NH₃⁹⁺ as a triangle with a tail: a two-sided bound from Temple's inequality, with the next level bounded by Sturmians

An electron moves around these fixed nuclei, with positions (x, y, z) in bohr:
  1: charge 7 at (0, 0, 0)
  2: charge 1 at (−0.156, 0.09, 0)
  3: charge 1 at (−0.156, −0.09, 0)
  4: charge 1 at (0.184, 0, 0)
E is the ground-state energy. In atomic units, without the constant repulsion between the nuclei, H = −∇²/2 + V, where V is the sum over the nuclei of −(charge)/(distance from the nucleus). Write Δ for ∇².
A variational calculation with many Gaussians gives E ≈ −38.582 (computed). It guides the search, but the proof does not rely on it. The task is to bound E from both sides, without a basis set. Proved bounds are rounded outwards at each step, and the window comes from the printed bounds.

Let E₁ be the next level among states that are even in y and z, as the lowest one is. On these states (H − E)(H − E₁) ≥ 0, as no level lies between. For a trial state with mean ⟨H⟩ < E₁ and variance σ² = ⟨H²⟩ − ⟨H⟩², that gives
  ⟨H⟩ − σ²/(E₁ − ⟨H⟩) ≤ E ≤ ⟨H⟩ (Temple's inequality).
E₁ may be replaced by a proved lower bound that is still above ⟨H⟩, but not by a variational estimate, which is too high. So first bound E₁ from below.

Let T = (k² − ∇²)/2. By the Birman–Schwinger principle, H has as many levels below −k²/2 as −kT⁻¹V has eigenvalues above k. For one nucleus of charge Z, that operator's eigenvalues are Z/n, and its eigenfunctions are the Sturmians of shell n, which are hydrogen-like orbitals that all have the exponent k. Keep the shells n ≤ N on each nucleus, and raise its other eigenvalues to Z/(N + 1). In the inner product ⟨f|T|g⟩, that gives
  −kT⁻¹V ≤ C + F,
where the number C is the sum of Z/(N + 1) over the nuclei, and F is the sum of Z(1/n − 1/(N + 1)) times the projection on each shell that is kept. F has finite rank, so its eigenvalues are those of a small matrix of the Sturmians' overlaps. These are polynomials times exponentials, such as (1 + kR) exp(−kR) for two 1s Sturmians a distance R apart. If C plus F's second largest eigenvalue on these states is at most k, then E₁ ≥ −k²/2. Each step tries one more shell on each group of nuclei, up to N = 3, and keeps the best if it gains enough. Here are the smallest such k, rounded up, as shells are added, where N is listed for the groups of nuclei {1}, {2, 3} and {4}:
  N | size of the matrix | C | k | F's two largest eigenvalues | −k²/2, rounded down
  1, 1, 1 | 3 | 5.000 | 5.36 | 4.376, 0.353 | −15
One more step, not shown, raises the bound by less than 5% of its distance from the computed E, so it is not kept. At k = 5.36, the condition was verified in interval arithmetic, which proves E₁ ≥ −15.

Terms that are alike share a coefficient, and are written as sums:
  Σ is over all the nuclei
  Σ_A is over nucleus 1
  Σ_B is over nuclei 2 and 3
  Σ_C is over nucleus 4
  Σ_K is over the pairs (1, 2) and (1, 3), 0.18 apart
  Σ_L is over the pair (1, 4), 0.18 apart
  Σ_M is over the pair (2, 3), 0.18 apart
Inside a sum, a is the electron's distance from the first nucleus and b from the second. So |∇a| = 1 and Δa = 2/a, and c = ∇a·∇b is the cosine of the angle between the directions to the two nuclei. Also r² = x² + y² + z².

Now take ψ = P, with P a combination of Slater-like functions, so that Hψ = VP − ΔP/2. The variance is the mean square of Hψ/ψ − ⟨H⟩, the deviation of the local energy. The tables of regions show where that is large, but do not steer the search. Each round scans a fixed list of functions, with exponents and constants sized from the variational calculation, skipping any that are nearly combinations of those in use. Of the candidates that do not raise ⟨H⟩ too far, it keeps the one that gives the least σ². The others shown are sampled afterwards, favouring a low σ² or ⟨H⟩ but leaving out near-ties with the one kept. These rounds are only computed, and the last state is then treated rigorously.

Using the computed E, draw an exponent at random near 0.9√(−2E), and round it. Start with equal orbitals on all the nuclei, P = Σ(exp(−8.5a)).
Then ⟨H⟩ ≈ −33.3 and σ² ≈ 1200. Temple's correction is about 1200/18 ≈ 67.

Round 1. The variance comes from these regions:
  region | probability | share of σ² | mean deviation there
  within 0.05 of nucleus 1 | 2% | 10% | −70
  within 0.05 of nucleus 2 or 3 | 3% | 43% | 100
  within 0.05 of nucleus 4 | 1% | 24% | 120
  in between | 86% | 23% | −3
  over 0.3 from every nucleus | 8% | under 0.5% | −5
Some of the candidates have these Laplacians:
  f = Σ_L((a − b) exp(−8.5a)), Δf = Σ_L((2/a − 2/b − 34 + 17b/a + 72.25a − 72.25b + 17c) exp(−8.5a)).
  f = Σ_M(ab exp(−4.25a − 4.25b)), Δf = Σ_M((2a/b + 2b/a − 8.5a(2 + c) − 8.5b(2 + c) + 2c + 36.125ab(1 + c)) exp(−4.25a − 4.25b)).
  f = Σ_M(exp(−4.25a − 4.25b)/(a + b)), Δf = Σ_M((−8.5/(a(a + b)) − 8.5/(b(a + b)) + 36.125(1 + c)/(a + b) − 2/(a(a + b)²) − 2/(b(a + b)²) + 17(1 + c)/(a + b)² + 4(1 + c)/(a + b)³) exp(−4.25a − 4.25b)).
  f = Σ_A(exp(−8.5a)), Δf = Σ_A((72.25 − 17/a) exp(−8.5a)).
  f = Σ_K(exp(−6.8a − 1.7b)), Δf = Σ_K((−13.6/a − 3.4/b + 2.89(17 + 8c)) exp(−6.8a − 1.7b)).
  f = Σ_L(exp(−8.5a)/(0.5 + b)), Δf = Σ_L((−17/(a(0.5 + b)) + 72.25/(0.5 + b) − 2/(b(0.5 + b)²) + 17c/(0.5 + b)² + 2/(0.5 + b)³) exp(−8.5a)).
  f = Σ_C(exp(−8.5a)/(0.2 + a)), Δf = Σ_C((−17/(a(0.2 + a)) + 72.25/(0.2 + a) − 2/(a(0.2 + a)²) + 17/(0.2 + a)² + 2/(0.2 + a)³) exp(−8.5a)).
With the coefficients that minimize σ² for each of the 90 candidates, the results include:
  function | its coefficient | ⟨H⟩ | σ²
  Σ_L((a − b) exp(−8.5a)) | −7.0 | −34.92 | 751
  Σ_M(ab exp(−4.25a − 4.25b)) | 93 | −28.67 | 322
  Σ_M(exp(−4.25a − 4.25b)/(a + b)) | −0.20 | −34.18 | 867
  Σ_A(exp(−8.5a)) | 11 | −38.47 | 63.2
  Σ_K(exp(−6.8a − 1.7b)) | 40 | −38.30 | 23.3
  Σ_L(exp(−8.5a)/(0.5 + b)) | 6.9 | −37.74 | 171
  Σ_C(exp(−8.5a)/(0.2 + a)) | −0.12 | −33.70 | 909
Keep Σ_K(exp(−6.8a − 1.7b)). Rounded, P = Σ(exp(−8.5a)) + 40 Σ_K(exp(−6.8a − 1.7b)).
Then ⟨H⟩ ≈ −38.3 and σ² ≈ 23. Temple's correction is about 23/23 ≈ 1.0.

Round 2. The variance comes from these regions:
  region | probability | share of σ² | mean deviation there
  within 0.05 of nucleus 1 | 4% | 11% | −3
  within 0.05 of nucleus 2 or 3 | 2% | 9% | 10
  within 0.05 of nucleus 4 | under 0.5% | 6% | −18
  in between | 88% | 74% | within ±0.05
  over 0.3 from every nucleus | 6% | under 0.5% | −0.4
Some of the candidates have these Laplacians:
  f = Σ_L(exp(−8.5a)/(0.2 + b)), Δf = Σ_L((−17/(a(0.2 + b)) + 72.25/(0.2 + b) − 2/(b(0.2 + b)²) + 17c/(0.2 + b)² + 2/(0.2 + b)³) exp(−8.5a)).
  f = x exp(−8.5√(0.03 + r²))/(0.03 + r²), Δf = (−42.5x/((0.03 + r²)√(0.03 + r²)) − 10x/(0.03 + r²)² + 72.25r²x/(0.03 + r²)² + 42.5r²x/((0.03 + r²)²√(0.03 + r²)) + 8r²x/(0.03 + r²)³) exp(−8.5√(0.03 + r²)).
  f = Σ_K(exp(−1.7a − 6.8b)), Δf = Σ_K((−3.4/a − 13.6/b + 2.89(17 + 8c)) exp(−1.7a − 6.8b)).
  f = Σ_L(ab exp(−15a − 15b)), Δf = Σ_L((2a/b + 2b/a − 30a(2 + c) − 30b(2 + c) + 2c + 450ab(1 + c)) exp(−15a − 15b)).
  f = Σ_B(exp(−30a)), Δf = Σ_B((900 − 60/a) exp(−30a)).
With the coefficients that minimize σ² for each of the 89 candidates, the results include:
  function | its coefficient | ⟨H⟩ | σ²
  Σ_L(exp(−8.5a)/(0.2 + b)) | 5.4 | −38.45 | 10.0
  x exp(−8.5√(0.03 + r²))/(0.03 + r²) | 8.4 | −38.57 | 5.73
  Σ_K(exp(−1.7a − 6.8b)) | −1.7 | −38.49 | 13.0
  Σ_L(ab exp(−15a − 15b)) | no gain (meaning under about 1%)
  Σ_B(exp(−30a)) | −0.35 | −38.30 | 22.0
Keep x exp(−8.5√(0.03 + r²))/(0.03 + r²). Rounded, P = Σ(exp(−8.5a)) + 50 Σ_K(exp(−6.8a − 1.7b)) + 8x exp(−8.5√(0.03 + r²))/(0.03 + r²).
Then ⟨H⟩ ≈ −38.57 and σ² ≈ 5.8. Temple's correction is about 5.8/24 ≈ 0.24.

Round 3. The variance comes from these regions:
  region | probability | share of σ² | mean deviation there
  within 0.05 of nucleus 1 | 4% | 32% | −2
  within 0.05 of nucleus 2 or 3 | 1% | 21% | 7
  within 0.05 of nucleus 4 | under 0.5% | 21% | −13
  in between | 88% | 26% | 0.1
  over 0.3 from every nucleus | 7% | under 0.5% | −0.1
Some of the candidates have these Laplacians:
  f = Σ_K(exp(−8.5b)/(0.5 + a)), Δf = Σ_K((−17/(b(0.5 + a)) + 72.25/(0.5 + a) − 2/(a(0.5 + a)²) + 17c/(0.5 + a)² + 2/(0.5 + a)³) exp(−8.5b)).
  f = exp(−8.5√(0.03 + r²)), Δf = (72.25r²/(0.03 + r²) + 8.5r²/((0.03 + r²)√(0.03 + r²)) − 25.5/√(0.03 + r²)) exp(−8.5√(0.03 + r²)).
  f = Σ_K(exp(−4.25a − 4.25b)), Δf = Σ_K((−8.5/a − 8.5/b + 36.125(1 + c)) exp(−4.25a − 4.25b)).
  f = Σ_B(a³ exp(−8.5a)), Δf = Σ_B((12a − 68a² + 72.25a³) exp(−8.5a)).
With the coefficients that minimize σ² for each of the 88 candidates, the results include:
  function | its coefficient | ⟨H⟩ | σ²
  Σ_B(exp(−30a)) | −0.41 | −38.569 | 4.42
  Σ_K(exp(−8.5b)/(0.5 + a)) | −0.72 | −38.578 | 2.24
  exp(−8.5√(0.03 + r²)) | −4.0 | −38.563 | 5.42
  Σ_K(exp(−4.25a − 4.25b)) | −3.4 | −38.572 | 2.70
  Σ_B(a³ exp(−8.5a)) | no gain
Keep Σ_K(exp(−8.5b)/(0.5 + a)). Rounded, P = Σ(exp(−8.5a)) + 17 Σ_K(exp(−6.8a − 1.7b)) + 2.3x exp(−8.5√(0.03 + r²))/(0.03 + r²) − 0.7 Σ_K(exp(−8.5b)/(0.5 + a)).
Then ⟨H⟩ ≈ −38.578 and σ² ≈ 2.2. Temple's correction is about 2.2/24 ≈ 0.092.

Round 4. The variance comes from these regions:
  region | probability | share of σ² | mean deviation there
  within 0.05 of nucleus 1 | 4% | 64% | −2
  within 0.05 of nucleus 2 or 3 | 1% | 1% | 0.3
  within 0.05 of nucleus 4 | 1% | 3% | 0.3
  in between | 87% | 31% | 0.1
  over 0.3 from every nucleus | 7% | 1% | 0.2
Some of the candidates have these Laplacians:
  f = Σ_L(exp(−4.25a − 8.5b)), Δf = Σ_L((−8.5/a − 17/b + 18.0625(5 + 4c)) exp(−4.25a − 8.5b)).
  f = Σ_A(a exp(−15a)), Δf = Σ_A((2/a − 60 + 225a) exp(−15a)).
  f = Σ_A(a² exp(−30a)), Δf = Σ_A((6 − 180a + 900a²) exp(−30a)).
  f = Σ_K(a² exp(−8.5b)), Δf = Σ_K((6 − 17a²/b + 72.25a² − 34ac) exp(−8.5b)).
With the coefficients that minimize σ² for each of the 87 candidates, the results include:
  function | its coefficient | ⟨H⟩ | σ²
  Σ_L(ab exp(−15a − 15b)) | −360 | −38.578 | 1.70
  Σ_A(exp(−8.5a)) | 2.5 | −38.578 | 1.48
  Σ_L(exp(−4.25a − 8.5b)) | −0.61 | −38.578 | 2.11
  Σ_A(a exp(−15a)) | −5.1 | −38.578 | 1.55
  Σ_A(a² exp(−30a)) | −170 | −38.579 | 1.68
  Σ_K(a² exp(−8.5b)) | no gain
Keep Σ_A(exp(−8.5a)). Rounded, P = Σ(exp(−8.5a)) + 15 Σ_K(exp(−6.8a − 1.7b)) + 2x exp(−8.5√(0.03 + r²))/(0.03 + r²) − 0.6 Σ_K(exp(−8.5b)/(0.5 + a)) + 2.5 Σ_A(exp(−8.5a)).
Then ⟨H⟩ ≈ −38.578 and σ² ≈ 1.5. Temple's correction is about 1.5/24 ≈ 0.063.

Round 5. The variance comes from these regions:
  region | probability | share of σ² | mean deviation there
  within 0.05 of nucleus 1 | 4% | 46% | 1.1
  within 0.05 of nucleus 2 or 3 | 1% | 2% | 0.6
  within 0.05 of nucleus 4 | 1% | 5% | 0.5
  in between | 88% | 45% | −0.1
  over 0.3 from every nucleus | 6% | 2% | 0.1
Some of the candidates have these Laplacians:
  f = Σ_M(ab exp(−7.5a − 7.5b)), Δf = Σ_M((2a/b + 2b/a − 15a(2 + c) − 15b(2 + c) + 2c + 112.5ab(1 + c)) exp(−7.5a − 7.5b)).
  f = Σ_A(a² exp(−15a)), Δf = Σ_A((6 − 90a + 225a²) exp(−15a)).
  f = Σ_K(exp(−8.5a)/(0.5 + b)), Δf = Σ_K((−17/(a(0.5 + b)) + 72.25/(0.5 + b) − 2/(b(0.5 + b)²) + 17c/(0.5 + b)² + 2/(0.5 + b)³) exp(−8.5a)).
  f = Σ_L(a² exp(−8.5b)), Δf = Σ_L((6 − 17a²/b + 72.25a² − 34ac) exp(−8.5b)).
  f = Σ_B(a exp(−8.5a)), Δf = Σ_B((2/a − 34 + 72.25a) exp(−8.5a)).
With the coefficients that minimize σ² for each of the 86 candidates, the results include:
  function | its coefficient | ⟨H⟩ | σ²
  Σ_M(ab exp(−7.5a − 7.5b)) | 56 | −38.575 | 1.22
  Σ_L(exp(−4.25a − 8.5b)) | −0.34 | −38.578 | 1.45
  exp(−8.5√(0.03 + r²)) | 7.3 | −38.579 | 0.682
  Σ_A(a² exp(−15a)) | 74 | −38.580 | 1.04
  Σ_K(exp(−8.5a)/(0.5 + b)) | −2.1 | −38.576 | 0.752
  Σ_L(a² exp(−8.5b)) | no gain
  Σ_B(a exp(−8.5a)) | 1.6 | −38.574 | 1.30
Keep exp(−8.5√(0.03 + r²)). Rounded, P = Σ(exp(−8.5a)) + 9 Σ_K(exp(−6.8a − 1.7b)) + 0.9x exp(−8.5√(0.03 + r²))/(0.03 + r²) − 0.3 Σ_K(exp(−8.5b)/(0.5 + a)) + 11 Σ_A(exp(−8.5a)) + 7.3 exp(−8.5√(0.03 + r²)).
Then ⟨H⟩ ≈ −38.579 and σ² ≈ 0.70. Temple's correction is about 0.70/24 ≈ 0.029.
One more round finds a smaller σ², but it is below the search's preset floor on σ², so that state is not kept, and the search stops.

For the last state kept, integration with interval arithmetic on boxes, with separate bounds at the nuclei and far away, gives −38.5814 ≤ ⟨H⟩ ≤ −38.5766 and σ² ≤ 0.701. Temple's correction is at most 0.701/23.5 ≤ 0.0299, which proves −38.6113 ≤ E ≤ −38.5766, a window of 0.035.